Rotating before bounding: the Majorana–Hubbard model on an open ladder of three rungs

The γᵢ are Hermitian, with γᵢγⱼ + γⱼγᵢ = 2δᵢⱼ, and act on 8 states, of both fermion parities. A string is a Hermitian product such as iγ₁γ₂, and squares to 1. Enclose the lowest eigenvalue E₀ of
  (a) H = 3iγ₁γ₂ + 3iγ₁γ₃ + 3iγ₂γ₄ + 3iγ₃γ₄ + 3iγ₃γ₅ + 3iγ₄γ₆ + 3iγ₅γ₆ + 2γ₁γ₂γ₃γ₄ + 2γ₃γ₄γ₅γ₆
  (b) H = −iγ₁γ₂ − iγ₁γ₃ − iγ₂γ₄ − iγ₃γ₄ − iγ₃γ₅ − iγ₄γ₆ − iγ₅γ₆ − γ₁γ₂γ₃γ₄ − γ₃γ₄γ₅γ₆

Bounds, including intermediate ones, are rounded outwards (lower ones down, upper ones up). Percentages come from the rounded numbers as printed.

(a) A sum Σ aP of mutually anticommuting strings squares to Σ a², so it is at least −√(Σ a²). Splitting the terms into such groups,
  3iγ₁γ₂ + 3iγ₁γ₃ ≥ −√(9 + 9) = −3√2
  3iγ₂γ₄ + 3iγ₃γ₄ + 3iγ₄γ₆ ≥ −√(9 + 9 + 9) = −3√3
  3iγ₃γ₅ + 3iγ₅γ₆ ≥ −√(9 + 9) = −3√2
  2γ₁γ₂γ₃γ₄ + 2γ₃γ₄γ₅γ₆ ≥ −4 (term by term)
and E₀ ≥ −4 − 6√2 − 3√3 ≥ −17.6815.

A unitary U = exp(iθG/2) keeps the spectrum but changes this bound, so G and θ can be chosen to improve it. A string P that anticommutes with G becomes U†PU = cP + i·sPG, where c = cos θ and s = sin θ. G = iγ₂γ₃ with c = 0.6, s = 0.8 sends
  3iγ₁γ₂ → (9i/5)γ₁γ₂ − (12i/5)γ₁γ₃, 3iγ₁γ₃ → (9i/5)γ₁γ₃ + (12i/5)γ₁γ₂, 3iγ₂γ₄ → (9i/5)γ₂γ₄ − (12i/5)γ₃γ₄, 3iγ₃γ₄ → (9i/5)γ₃γ₄ + (12i/5)γ₂γ₄, 3iγ₃γ₅ → (9i/5)γ₃γ₅ + (12i/5)γ₂γ₅, 2γ₃γ₄γ₅γ₆ → 1.2γ₃γ₄γ₅γ₆ + 1.6γ₂γ₄γ₅γ₆
and gives H′ = (21i/5)γ₁γ₂ − (3i/5)γ₁γ₃ + (21i/5)γ₂γ₄ − (3i/5)γ₃γ₄ + (9i/5)γ₃γ₅ + (12i/5)γ₂γ₅ + 3iγ₄γ₆ + 3iγ₅γ₆ + 2γ₁γ₂γ₃γ₄ + 1.2γ₃γ₄γ₅γ₆ + 1.6γ₂γ₄γ₅γ₆.
G = iγ₂γ₆ with c = 0.6, s = 0.8 sends
  (21i/5)γ₁γ₂ → (63i/25)γ₁γ₂ − (84i/25)γ₁γ₆, (21i/5)γ₂γ₄ → (63i/25)γ₂γ₄ + (84i/25)γ₄γ₆, (12i/5)γ₂γ₅ → (36i/25)γ₂γ₅ + (48i/25)γ₅γ₆, 3iγ₄γ₆ → (9i/5)γ₄γ₆ − (12i/5)γ₂γ₄, 3iγ₅γ₆ → (9i/5)γ₅γ₆ − (12i/5)γ₂γ₅, 2γ₁γ₂γ₃γ₄ → 1.2γ₁γ₂γ₃γ₄ − 1.6γ₁γ₃γ₄γ₆, 1.2γ₃γ₄γ₅γ₆ → 0.72γ₃γ₄γ₅γ₆ − 0.96γ₂γ₃γ₄γ₅
and gives H″ = (63i/25)γ₁γ₂ − (84i/25)γ₁γ₆ − (3i/5)γ₁γ₃ + (3i/25)γ₂γ₄ + (129i/25)γ₄γ₆ − (3i/5)γ₃γ₄ + (9i/5)γ₃γ₅ − (24i/25)γ₂γ₅ + (93i/25)γ₅γ₆ + 1.2γ₁γ₂γ₃γ₄ − 1.6γ₁γ₃γ₄γ₆ + 0.72γ₃γ₄γ₅γ₆ − 0.96γ₂γ₃γ₄γ₅ + 1.6γ₂γ₄γ₅γ₆.
G = iγ₂γ₃ with c = 0.96, s = 0.28 sends
  (63i/25)γ₁γ₂ → (1512i/625)γ₁γ₂ − (441i/625)γ₁γ₃, −(3i/5)γ₁γ₃ → −(72i/125)γ₁γ₃ − (21i/125)γ₁γ₂, (3i/25)γ₂γ₄ → (72i/625)γ₂γ₄ − (21i/625)γ₃γ₄, −(3i/5)γ₃γ₄ → −(72i/125)γ₃γ₄ − (21i/125)γ₂γ₄, (9i/5)γ₃γ₅ → (216i/125)γ₃γ₅ + (63i/125)γ₂γ₅, −(24i/25)γ₂γ₅ → −(576i/625)γ₂γ₅ + (168i/625)γ₃γ₅, −1.6γ₁γ₃γ₄γ₆ → −1.536γ₁γ₃γ₄γ₆ − 0.448γ₁γ₂γ₄γ₆, 0.72γ₃γ₄γ₅γ₆ → 0.6912γ₃γ₄γ₅γ₆ + 0.2016γ₂γ₄γ₅γ₆, 1.6γ₂γ₄γ₅γ₆ → 1.536γ₂γ₄γ₅γ₆ − 0.448γ₃γ₄γ₅γ₆
and gives H‴ = (1407i/625)γ₁γ₂ − (801i/625)γ₁γ₃ − (84i/25)γ₁γ₆ − (33i/625)γ₂γ₄ − (381i/625)γ₃γ₄ + (129i/25)γ₄γ₆ + (1248i/625)γ₃γ₅ − (261i/625)γ₂γ₅ + (93i/25)γ₅γ₆ + 1.2γ₁γ₂γ₃γ₄ − 1.536γ₁γ₃γ₄γ₆ − 0.448γ₁γ₂γ₄γ₆ + 0.2432γ₃γ₄γ₅γ₆ + 1.7376γ₂γ₄γ₅γ₆ − 0.96γ₂γ₃γ₄γ₅.

Grouping again,
  (1407i/625)γ₁γ₂ − 0.96γ₂γ₃γ₄γ₅ + 1.7376γ₂γ₄γ₅γ₆ ≥ −3.002
  −(801i/625)γ₁γ₃ − (381i/625)γ₃γ₄ − 0.448γ₁γ₂γ₄γ₆ ≥ −1.489
  −(33i/625)γ₂γ₄ − (261i/625)γ₂γ₅ + 0.2432γ₃γ₄γ₅γ₆ ≥ −0.487
  1.2γ₁γ₂γ₃γ₄ + (1248i/625)γ₃γ₅ − 1.536γ₁γ₃γ₄γ₆ ≥ −2.791
  −(84i/25)γ₁γ₆ + (129i/25)γ₄γ₆ + (93i/25)γ₅γ₆ ≥ −7.194
so E₀ ≥ −14.963.

For an upper bound, use the original H and take the state with iγ₁γ₂ = iγ₃γ₄ = iγ₅γ₆ = −1. Only products of the fixed strings have nonzero means, so ⟨iγ₁γ₃⟩ = ⟨iγ₂γ₄⟩ = ⟨iγ₃γ₅⟩ = ⟨iγ₄γ₆⟩ = 0, ⟨γ₁γ₂γ₃γ₄⟩ = ⟨γ₃γ₄γ₅γ₆⟩ = −1. This gives ⟨H⟩ = 3·(−1) + 3·(−1) + 3·(−1) + 2·(−1) + 2·(−1) = −13.

Hence −14.963 ≤ E₀ ≤ −13, a gap of 15% of the trial energy's depth below the spectrum's mean (at 0). Numerically (uncertified) E₀ ≈ −13.0000, so the lower bound has all of the slack.

(b) Grouping the terms,
  −iγ₁γ₃ − iγ₃γ₄ − iγ₃γ₅ ≥ −√(1 + 1 + 1) = −√3
  −iγ₂γ₄ − γ₃γ₄γ₅γ₆ ≥ −√(1 + 1) = −√2
  −iγ₄γ₆ − iγ₅γ₆ ≥ −√(1 + 1) = −√2
  −iγ₁γ₂ − γ₁γ₂γ₃γ₄ ≥ −2 (term by term)
and E₀ ≥ −2 − 2√2 − √3 ≥ −6.5605.

G = iγ₂γ₃ with c = 0.6, s = 0.8 sends
  −iγ₁γ₂ → −(3i/5)γ₁γ₂ + (4i/5)γ₁γ₃, −iγ₁γ₃ → −(3i/5)γ₁γ₃ − (4i/5)γ₁γ₂, −iγ₂γ₄ → −(3i/5)γ₂γ₄ + (4i/5)γ₃γ₄, −iγ₃γ₄ → −(3i/5)γ₃γ₄ − (4i/5)γ₂γ₄, −iγ₃γ₅ → −(3i/5)γ₃γ₅ − (4i/5)γ₂γ₅, −γ₃γ₄γ₅γ₆ → −0.6γ₃γ₄γ₅γ₆ − 0.8γ₂γ₄γ₅γ₆
and gives H′ = −(7i/5)γ₁γ₂ + (i/5)γ₁γ₃ − (7i/5)γ₂γ₄ + (i/5)γ₃γ₄ − (3i/5)γ₃γ₅ − (4i/5)γ₂γ₅ − iγ₄γ₆ − iγ₅γ₆ − γ₁γ₂γ₃γ₄ − 0.6γ₃γ₄γ₅γ₆ − 0.8γ₂γ₄γ₅γ₆.
G = iγ₂γ₆ with c = 0.96, s = −0.28 sends
  −(7i/5)γ₁γ₂ → −(168i/125)γ₁γ₂ − (49i/125)γ₁γ₆, −(7i/5)γ₂γ₄ → −(168i/125)γ₂γ₄ + (49i/125)γ₄γ₆, −(4i/5)γ₂γ₅ → −(96i/125)γ₂γ₅ + (28i/125)γ₅γ₆, −iγ₄γ₆ → −(24i/25)γ₄γ₆ − (7i/25)γ₂γ₄, −iγ₅γ₆ → −(24i/25)γ₅γ₆ − (7i/25)γ₂γ₅, −γ₁γ₂γ₃γ₄ → −0.96γ₁γ₂γ₃γ₄ − 0.28γ₁γ₃γ₄γ₆, −0.6γ₃γ₄γ₅γ₆ → −0.576γ₃γ₄γ₅γ₆ − 0.168γ₂γ₃γ₄γ₅
and gives H″ = −(168i/125)γ₁γ₂ − (49i/125)γ₁γ₆ + (i/5)γ₁γ₃ − (203i/125)γ₂γ₄ − (71i/125)γ₄γ₆ + (i/5)γ₃γ₄ − (3i/5)γ₃γ₅ − (131i/125)γ₂γ₅ − (92i/125)γ₅γ₆ − 0.96γ₁γ₂γ₃γ₄ − 0.28γ₁γ₃γ₄γ₆ − 0.576γ₃γ₄γ₅γ₆ − 0.168γ₂γ₃γ₄γ₅ − 0.8γ₂γ₄γ₅γ₆.

Grouping again,
  −(168i/125)γ₁γ₂ − (203i/125)γ₂γ₄ − (131i/125)γ₂γ₅ ≥ −2.355
  (i/5)γ₁γ₃ + (i/5)γ₃γ₄ ≥ −0.283
  −0.96γ₁γ₂γ₃γ₄ − (3i/5)γ₃γ₅ − 0.28γ₁γ₃γ₄γ₆ ≥ −1.167
  −0.168γ₂γ₃γ₄γ₅ − (71i/125)γ₄γ₆ − (92i/125)γ₅γ₆ ≥ −0.945
  −(49i/125)γ₁γ₆ − 0.8γ₂γ₄γ₅γ₆ − 0.576γ₃γ₄γ₅γ₆ ≥ −1.061
so E₀ ≥ −5.811.

For an upper bound, use the original H and start from the state with iγ₁γ₂ = iγ₅γ₆ = 1, iγ₃γ₄ = −1. Apply U in turn for
  G = iγ₄γ₅, c₁ = 3/5, s₁ = −4/5
  G = γ₂γ₃γ₅γ₆, c₂ = 4/5, s₂ = −3/5
  G = γ₁γ₄γ₅γ₆, c₃ = 12/13, s₃ = 5/13
Only products of the fixed strings have nonzero means in the starting state, so ⟨iγ₁γ₂⟩ = ⟨γ₃γ₄γ₅γ₆⟩ = c₂c₃ + c₁s₂s₃ = 3/5, ⟨iγ₁γ₃⟩ = −c₁s₂c₃ + c₂s₃ = 16/25, ⟨iγ₂γ₄⟩ = −s₂c₃ + c₁c₂s₃ = 48/65, ⟨iγ₃γ₄⟩ = −c₁c₂c₃ − s₂s₃ = −69/325, ⟨iγ₃γ₅⟩ = −s₁c₃ = 48/65, ⟨iγ₄γ₆⟩ = −s₁c₂ = 16/25, ⟨iγ₅γ₆⟩ = ⟨γ₁γ₂γ₃γ₄⟩ = c₁ = 3/5. This gives ⟨H⟩ = −3/5 − 16/25 − 48/65 + 69/325 − 48/65 − 16/25 − 3/5 − 3/5 − 3/5 = −1607/325 ≤ −4.9446.

Hence −5.811 ≤ E₀ ≤ −4.9446, a gap of 18% of the trial energy's depth below the spectrum's mean (at 0). Numerically E₀ ≈ −5.0000, so the lower bound has 94% of the slack.